Glauber dynamics of the Blume–Capel model on the rectangular lattice

Every site of the rectangular lattice (each site has 2 horizontal bonds and 2 vertical bonds) has a spin +, 0 or −. A configuration's weight has a factor 3/4 per horizontal bond that is ++ or −− (its inverse if +−) and 3/5 per vertical bond that is ++ or −− (its inverse if +−). At rate 1 each site is redrawn given the rest. Bound the generator's least nonzero decay rate Δ, for all large periodic systems whose sides are multiples of 6 cells.

All bounds and ranges are rounded outwards (lower limits down, upper ones up). The percentage width comes from the printed bounds.

Dobrushin's bound. A one-site difference between two coupled copies heals at rate 1. It spreads to a neighbour no faster than its influence, the total variation by which it changes that neighbour's law. So Δ ≥ 1 − Σ influence. Throughout, outside neighbours are treated as independent, even if shared or adjacent, which only adds cases. A site's law, as one neighbour (the partner) changes, with one row for each value of its odds, up to symmetry:
other neighbours | odds +:0:− without the partner | odds if the partner is +, 0, − | influence (decimals rounded up)
horizontal bond:
horizontal 0, vertical +− | 1:1:1 | 9:12:16, 1:1:1, 16:12:9 | 7/37
horizontal 0, vertical +0 | 9:15:25 | 81:180:400, 9:15:25, 16:20:25 | 0.1954
horizontal 0, vertical ++ | 81:225:625 | 729:2700:10000, 81:225:625, 144:300:625 | 0.1600
horizontal +, vertical −− | 625:300:144 | 625:400:256, 625:300:144, 625:225:81 | 0.1835
horizontal +, vertical 0− | 25:20:16 | 225:240:256, 25:20:16, 25:15:9 | 1000/5047
horizontal +, vertical +− | 9:12:16 | 81:144:256, 9:12:16, 1:1:1 | 287/1443
horizontal +, vertical +0 | 81:180:400 | 729:2160:6400, 81:180:400, 9:15:25 | 0.1788
horizontal +, vertical ++ | 729:2700:10000 | 6561:32400:160000, 729:2700:10000, 81:225:625 | 0.1329
vertical bond:
horizontal +−, vertical 0 | 1:1:1 | 9:15:25, 1:1:1, 25:15:9 | 16/49
horizontal +−, vertical + | 9:15:25 | 81:225:625, 9:15:25, 1:1:1 | 944/2793
horizontal +0, vertical − | 25:20:16 | 9:12:16, 25:20:16, 625:300:144 | 0.3415
horizontal +0, vertical 0 | 9:12:16 | 81:180:400, 9:12:16, 25:20:16 | 0.3429
horizontal +0, vertical + | 81:180:400 | 729:2700:10000, 81:180:400, 9:12:16 | 0.3123
horizontal ++, vertical − | 225:240:256 | 81:144:256, 225:240:256, 625:400:256 | 0.3324
horizontal ++, vertical 0 | 81:144:256 | 729:2160:6400, 81:144:256, 225:240:256 | 0.3340
horizontal ++, vertical + | 729:2160:6400 | 6561:32400:160000, 729:2160:6400, 81:144:256 | 0.2720
With the largest influences rounded up, 1 − (2·0.1989 + 2·0.3429) is about −0.084, so it fails.

Pairs. Minus the generator is a sum H of projectors hₓ = 1 − (conditional average over site x), which commute unless adjacent, so H² ≥ H + Σ{h,h′} over bonds. Also {h,h′} ≥ −c(h + h′), with c the two sites' maximal correlation given the rest. The largest distinct values:
bond | their odds without each other | joint weights | c²
horizontal | 9:12:16, 1:1:1 | [[81,108,144], [144,144,144], [256,192,144]] | 0.0344
horizontal | 25:20:16, 25:20:16 | [[5625,6000,6400], [6000,4800,3840], [6400,3840,2304]] | 0.0343
horizontal | 25:20:16, 1:1:1 | [[225,300,400], [240,240,240], [256,192,144]] | 0.0350
horizontal | 1:1:1, 1:1:1 | [[9,12,16], [12,12,12], [16,12,9]] | 49/1369
vertical | 225:240:256, 225:240:256 | [[50625,90000,160000], [90000,96000,102400], [160000,102400,65536]] | 0.106
vertical | 225:240:256, 1:1:1 | [[2025,3375,5625], [3600,3600,3600], [6400,3840,2304]] | 0.106
vertical | 225:240:256, 256:240:225 | [[20736,32400,50625], [36864,34560,32400], [65536,36864,20736]] | 0.106
vertical | 1:1:1, 1:1:1 | [[9,15,25], [15,15,15], [25,15,9]] | 256/2401
So c ≤ 7/37 on horizontal bonds and 16/49 on vertical bonds. Then 1 − (2·7/37 + 2·16/49) is about −0.031, so it fails.

Clusters. A semidefinite program shares the products in H² among the connected sets of k sites, so that each set's Σb{h,h′} + Σah is ≥ 0 for every boundary. Then Δ ≥ 1 − Σa, summed over the sets that contain a site.
k | shapes | boundary cases | Δ ≥ (each a constant) | Δ ≥ (each a depends on the neighbours) | unknowns in the latter | seconds
2 | 2 | 240 | fails (≈ −0.031) | 0.0517 | 90 | 0.3

Upper bound. Δ ≤ ⟨H²⟩/⟨H⟩ for any test function. Take Σεₓuₓ, with u = 1, 0, −1 on +, 0, − and ε alternating in sign. With dₓ = hₓuₓ, the ratio is 1 + 2Σ_bonds Re(ε*ε′)⟨dd′⟩/Σ_sites |ε|²⟨d²⟩. Each average lies between its extremes over all boundary conditions of a surrounding patch:
patch | ⟨d²⟩ | ⟨dd′⟩ horizontal | ⟨dd′⟩ vertical | Δ ≤
8 sites (0.3 s) | 0.41 to 0.562 | 0.0515 to 0.0925 | 0.1 to 0.169 | 0.461
10 sites (0.7 s) | 0.425 to 0.549 | 0.0547 to 0.0902 | 0.107 to 0.161 | 0.411
Per cell, the last is 1 + (−2·0.0547 − 2·0.107)/(0.549). So 0.0517 ≤ Δ ≤ 0.411, a width of 87% of the upper bound.